Two proposed lower bounds for three attracting masses, 2, 3 and 5

In the 3D continuum (ħ = 1), three particles with masses 2, 3 and 5 have
H = p₁²/4 + p₂²/6 + p₃²/10 − 3/r₁₂ − 3/r₁₃ − 1/r₂₃.
E is the bottom of the spectrum at zero total momentum.
Test these claims.
(a) With reduced masses 1.2, 10/7 and 15/8, no pair can lie below its own ground state, so E ≥ −5.4 − 45/7 − 15/16.
(b) The local energy of exp(−1.8r₁₂ − 15r₁₃/7 − 15r₂₃/16) is at least its value for a large triangle, where the 1/r terms vanish and no cosine exceeds 1: E ≥ (−5.4 − 45/7 − 15/16 − 54/7 − 9/4 − 45/28)/4.

Final and intermediate bounds are rounded outwards (lower ones down, upper ones up), with their coefficients rounded in the safe direction. The gap comes from the printed bounds.

1. A trial state. Any state's mean energy bounds E from above. Put r₁₂ = x + y, r₁₃ = x + z, r₂₃ = y + z, with volume r₁₂r₁₃r₂₃ dx dy dz. For the weight exp(−αx − βy − γz), let Π = αβγ. In units of 1/Π³, the overlap (the integral of 1) is 2(α + β + γ)(αβ + αγ + βγ) − 4Π, and the integral of 1/r₁₂ is 2α²β² + (α + β + γ)Π. By parts, ψ = e^(−F) has ⟨p²⟩ = ⟨∇²F⟩/2. Take ψ = exp(−3r₁₂/2 − 2r₁₃ − 3r₂₃/2).
ψ² has (α, β, γ) = (7, 6, 7), Π = 294 and overlap 2·20·133 − 4·294 = 4144. 1/r₁₂ gives 2·42² + 5880 = 9408, 1/r₁₃ gives 2·49² + 5880 = 10682 and 1/r₂₃ gives 2·42² + 5880 = 9408.
Then p₁² gives (3/2)·9408 + 2·10682 = 35476, p₂² gives (3/2)·9408 + (3/2)·9408 = 28224 and p₃² gives 2·10682 + (3/2)·9408 = 35476. The kinetic energy is (1/4)·35476 + (1/6)·28224 + 0.1·35476 = 17120.6 and the net attraction is 3·9408 + 3·10682 + 9408 = 69678.
Multiplying the exponents by λ gives ⟨H⟩ ≤ 4.1315λ² − 16.814λ. At λ ≈ 2.035, E ≤ −16.814²/(4·4.1315) ≤ −17.10.

2. A bound that holds. Each of these momenta is conjugate to its pair's separation, and is squared using p₁ + p₂ + p₃ = 0:
k₁₂ = 0.43p₁ − 0.57p₂, k₁₂² = 0.43p₁² + 0.57p₂² − 0.2451p₃²
k₁₃ = p₁/2 − p₃/2, k₁₃² = p₁²/2 − p₂²/4 + p₃²/2
k₂₃ = 2p₂/3 − p₃/3, k₂₃² = −2p₁²/9 + 2p₂²/3 + p₃²/3
The kinetic energy is at least 0.302k₁₂² + 0.283k₁₃² + 0.0975k₂₃², term by term:
p₁²: 0.43·0.302 + (1/2)·0.283 − (2/9)·0.0975 ≤ 1/4
p₂²: 0.57·0.302 − (1/4)·0.283 + (2/3)·0.0975 ≤ 1/6
p₃²: −0.2451·0.302 + (1/2)·0.283 + (1/3)·0.0975 ≤ 0.1
As ak² − g/r ≥ −g²/(4a), E ≥ −(9/0.302 + 9/0.283 + 1/0.0975)/4 ≥ −17.97.

3. The claims.
(a) comes to −12.77 (rounded down), and is false: the trial state lies at least 4.33 below it. At zero total momentum the pairs' kinetic energies add up to the total only with the weights (mᵢ + mⱼ)/10, which are 1/2, 7/10 and 4/5.
(b) comes to −6.09 (rounded down), and is false: the trial state lies at least 11.01 below it. Those exponents are half the cusp values, so −3/(2r₁₂) − 3/(2r₁₃) − 1/(2r₂₃) is left over and the local energy has no lower bound.

Result: −17.97 ≤ E ≤ −17.10. The gap is 5.1% of the trial state's total binding, 17.10.